Li₂⁵⁺ at a bond length of 10, lowest πu state: a lower bound from the local energy, built term by term

An electron moves around two fixed nuclei on the z axis: A, of charge 3, at z = −5, and B, of charge 3, at z = 5. Its distances are a from A and b from B. E is the lowest level with angular momentum 1 about the z axis. In atomic units, without the constant Coulomb energy between A and B,
  H = −∇²/2 + V, with V = −3/a − 3/b.
A large variational calculation gives E ≈ −1.42390 (computed), and the continuum for this symmetry starts at 0. The task is to prove a lower bound without a basis set.

The configurations are |a − b| ≤ 10 ≤ a + b. Let c = (a² + b² − 100)/(2ab), the cosine of the angle between the directions to A and B. The lowest state is unique and has no nodes beyond those that its symmetry forces, so it is χ times a function of a and b that is symmetric in a and b, where χ = x + iy. As ∇²χ = 0, ∇²(χf) = χΔf, where Δf = ∇²f + 2∇χ·∇f/χ. Then
  |∇a|² = 1, |∇b|² = 1, ∇a·∇b = c, Δa = 4/a, Δb = 4/b.

The local energy of φ = χ exp(−S) is
  W = Hφ/φ = V + ΔS/2 − |∇S|²/2.
For any state ψ of this form, integration by parts gives ⟨ψ|H − W|ψ⟩ = ∫|∇ψ − ψ∇φ/φ|²/2 ≥ 0, so E ≥ inf W (Barta's inequality). Here S must be finite inside the region. It may have cusps, but no kink across a surface, which would add a delta function to W. W is concave in the coefficients of S, so optimizing them is a convex problem with one constraint for each configuration, and only a few constraints are active. Adding a multiple of f to S changes W at the rate Δf/2 − ∇S·∇f. It can raise the best bound by at most its coefficient times the sum of these rates, weighted by the active constraints' Lagrange multipliers. Limits are for ε → 0⁺. Where W diverges, the constraint is that its leading coefficient is not negative, and the rates are those of that coefficient. The rates use the printed coefficients. Multipliers and optimized values are only computed. The multipliers add up to 1, apart from those where W diverges, and negligible ones are left out. “Proved” means that W ≥ the bound, with its denominators cleared, was verified rigorously for all configurations by Bernstein subdivision. Proved bounds are rounded down, and the gaps and their percentages come from the bounds and E as printed.

Start with S = α(a + b), for which
  W = (2α − 3)/a + (2α − 3)/b − α² − α²c.
With α = 1.5, E ≥ −4.5 is proved, which leaves a gap of 3.1 to the computed E.
At the optimum, the active constraints are:
  (1) a = 12, b = 2 (on the axis, on the side of B): W = −2α² + 7α/6 − 7/4, multiplier 1
  (2) a = 10 + ε, b = ε (at B): εW → 2α − 3, multiplier 2.4
Constraint (1) lies on a = 10 + b, where
  W = (2α − 3)/b − 2α² + (2α − 3)/(10 + b).

Each new term comes from a scan of simple ones, with constants sized from the variational wave function. Every candidate in turn is added, with all the coefficients roughly optimized, and one is picked by how much of the gap it closes, with a penalty for a long Δf. The other candidates shown are sampled afterwards, favouring those that gain, but leaving out any that beat it or nearly tie. Pairs of the candidates shown are tried too, though some may be skipped. A pair is kept only if it looks clearly better than those tried that include the term picked and have no tiny coefficient. The search also tries dropping a term that it added earlier, or changing any constant in it. These tries are reported only when they are adopted.

Round 1. About 16 candidates are tried for a term βf, including these:
  f = ln(30 + a² + b²), Δf = 4(250 + 3a² + 3b²)/(30 + a² + b²)².
  f = (a − b)⁶, Δf = 24(a − b)⁵/a − 24(a − b)⁵/b + 60(1 − c)(a − b)⁴.
  f = ln(20 + (a − b)²), Δf = 8(a − b)/(a(20 + (a − b)²)) − 8(a − b)/(b(20 + (a − b)²)) + 4(1 − c)/(20 + (a − b)²) + 8(a − b)²(c − 1)/(20 + (a − b)²)².
  f = ln(a² + b²), Δf = 4(100 + 3a² + 3b²)/(a² + b²)².
  f = ln(100 + (a − b)²), Δf = 8(a − b)/(a(100 + (a − b)²)) − 8(a − b)/(b(100 + (a − b)²)) + 4(1 − c)/(100 + (a − b)²) + 8(a − b)²(c − 1)/(100 + (a − b)²)².
  f = ln(a + b), Δf = 4/(a(a + b)) + 4/(b(a + b)) − 2(1 + c)/(a + b)².
One more from the sample is left out, because its weighted sum of rates is unreliable.
With all the coefficients optimized again:
  f | rates at (1), (2) | weighted sum | best β | bound
  ln(30 + a² + b²) | −0.43, 0 | −0.43 | no gain (meaning under about 1% of what is left to gain)
  (a − b)⁶ | −500000, −1200000 | −3400000 | −0.0000018 | −1.76
  ln(20 + (a − b)²) | −0.14, −0.33 | −0.93 | −3.8 | −1.76
  ln(a² + b²) | −0.52, 0 | −0.52 | no gain
  ln(100 + (a − b)²) | −0.083, −0.2 | −0.56 | −7.4 | −1.44
  ln(a + b) | −0.36, 0.2 | 0.12 | no gain
Keep ln(100 + (a − b)²), so that S = α(a + b) + β ln(100 + (a − b)²).
With β = −7.381 and α = 0.77, E ≥ −1.4375 is proved, which leaves a gap of 0.014.
At the optimum, the active constraints are:
  (1) a = 9.63, b = 1.76 (on the side of B): multiplier 0.79
  (2) a = 10.7, b = 0.7 (on the axis, on the side of B): W = −2α² + 2280α/749 − 200β/749 − 3420/749, multiplier 0.21

Round 2. About 14 candidates are tried for a term γf, including these:
  f = ln(50 + ab), Δf = 4a/(b(50 + ab)) + 4b/(a(50 + ab)) + 2c/(50 + ab) − a²/(50 + ab)² − b²/(50 + ab)² − 2abc/(50 + ab)².
  f = 1/(a + b), Δf = −4/(a(a + b)²) − 4/(b(a + b)²) + 4(1 + c)/(a + b)³.
  f = a²/(200 + a²) + b²/(200 + b²), Δf = 10/(200 + a²) − 18a²/(200 + a²)² + 8a⁴/(200 + a²)³ + 10/(200 + b²) − 18b²/(200 + b²)² + 8b⁴/(200 + b²)³.
  f = ln(a + b).
  f = ln(20 + (a − b)²).
  f = (a − b)⁶.
With all the coefficients optimized again:
  f | rates at (1), (2) | weighted sum | best γ | bound
  ln(50 + ab) | −0.053, 0.23 | 0.0064 | 0.12 | −1.4366
  1/(a + b) | 0.0012, 0.0030 | 0.0016 | 2.5 | −1.4333
  a²/(200 + a²) + b²/(200 + b²) | 0.0132, −0.0454 | 0.00089 | 0.20 | −1.4368
  ln(a + b) | −0.0074, −0.019 | −0.0098 | −0.48 | −1.4330
  ln(20 + (a − b)²) | 0.117, −0.445 | −0.0010 | no gain
  (a − b)⁶ | 250000, −1600000 | −140000 | −0.000000016 | −1.4358
Some of their pairs, including the one that looked best, as γf + δg:
  f | g | best γ, δ | bound
  ln(20 + (a − b)²) | (a − b)⁶ | −1.1, −0.000000077 | −1.4299
  a²/(200 + a²) + b²/(200 + b²) | ln(20 + (a − b)²) | 0.30, 0.089 | −1.4367
  ln(a + b) | (a − b)⁶ | −0.48, −0.000000016 | −1.4318
  ln(a + b) | ln(20 + (a − b)²) | −0.48, 0.037 | −1.4329
Keep ln(20 + (a − b)²) and (a − b)⁶, so that S = α(a + b) + β ln(100 + (a − b)²) + γ ln(20 + (a − b)²) + δ(a − b)⁶.
With δ = −0.00000008, γ = −1.16, β = −5.026 and α = 0.765, E ≥ −1.43 is proved, which leaves a gap of 0.0061.
At the optimum, the active constraints are:
  (1) a = 10.31, b = 1.08 (on the side of B): multiplier 0.62
  (2) a = 9.23, b = 2.16 (on the side of B): multiplier 0.38

Round 3. Try other constants in the term ln(100 + (a − b)²), written as ln((a − b)² + k):
  k = 300: −1.4290
  k = 500: −1.4288
Keep k = 500, so that S = α(a + b) + β ln(500 + (a − b)²) + γ ln(20 + (a − b)²) + δ(a − b)⁶.
With δ = −0.000000009, γ = −2.05, β = −11.84 and α = 0.765, E ≥ −1.4289 is proved, which leaves a gap of 0.0050.
At the optimum, the active constraints are:
  (1) a = 10.32, b = 1.07 (on the side of B): multiplier 0.6
  (2) a = 9.3, b = 2.1 (on the side of B): multiplier 0.4

Round 4. About 12 candidates are tried for a term ηf, including these:
  f = a²/(20 + a²) + b²/(20 + b²), Δf = 10/(20 + a²) − 18a²/(20 + a²)² + 8a⁴/(20 + a²)³ + 10/(20 + b²) − 18b²/(20 + b²)² + 8b⁴/(20 + b²)³.
  f = ln(a² + b²).
  f = ln(300 + a² + b²), Δf = 4(1600 + 3a² + 3b²)/(300 + a² + b²)².
  f = ln(20 + ab), Δf = 4a/(b(20 + ab)) + 4b/(a(20 + ab)) + 2c/(20 + ab) − a²/(20 + ab)² − b²/(20 + ab)² − 2abc/(20 + ab)².
  f = ln(a + b).
With all the coefficients optimized again:
  f | rates at (1), (2) | weighted sum | best η | bound
  a²/(20 + a²) + b²/(20 + b²) | 0.057, −0.051 | 0.014 | 0.083 | −1.4281
  ln(a² + b²) | −0.062, 0.084 | −0.0036 | −0.062 | −1.4287
  ln(300 + a² + b²) | −0.0125, 0.0230 | 0.0017 | 1.6 | −1.4265
  ln(20 + ab) | 0.058, −0.13 | −0.017 | −0.047 | −1.4282
  ln(a + b) | −0.010, −0.0064 | −0.0086 | −0.48 | −1.4247
Keep ln(a + b), so that S = α(a + b) + β ln(500 + (a − b)²) + γ ln(20 + (a − b)²) + δ(a − b)⁶ + η ln(a + b).
With η = −0.48, δ = −0.000000009, γ = −2.05, β = −11.796 and α = 0.8081, E ≥ −1.42479 is proved, which leaves a gap of 0.00089.
At the optimum, the active constraints are:
  (1) a = 9.56, b = 2.4 (on the side of B): multiplier 0.4692
  (2) a = 10.61, b = 1.36 (on the side of B): multiplier 0.44
  (3) a = 9.625, b = 0.375 (between A and B, on the side of B): multiplier 0.09
  (4) a = 8.5, b = 1.5 (between A and B, on the side of B): multiplier 0.0008

Round 5. Try other constants in the term ln(500 + (a − b)²), written as ln((a − b)² + k):
  k = 100: −1.42588
  k = 200: −1.42521
  k = 1000: −1.42460
  k = 3000: −1.42456
Keep k = 3000, so that S = α(a + b) + β ln(3000 + (a − b)²) + γ ln(20 + (a − b)²) + δ(a − b)⁶ + η ln(a + b).
With η = −0.48, δ = 0.000000022, γ = −2.194, β = −60.07 and α = 0.808, E ≥ −1.4246 is proved, which leaves a gap of 0.00070.
The search went further, but those steps are left out, as each gained little or was not proved.

In all, S = 0.808(a + b) − 60.07 ln(3000 + (a − b)²) − 2.194 ln(20 + (a − b)²) + 0.000000022(a − b)⁶ − 0.48 ln(a + b)
gives E ≥ −1.4246. The gap is 0.023% of the first one, and 0.049% of the binding energy. Optimized, all the terms give −1.42456, and leaving out one that was added earlier would give:
  without ln(3000 + (a − b)²): −1.467
  without ln(20 + (a − b)²): −1.450
  without (a − b)⁶: −1.42560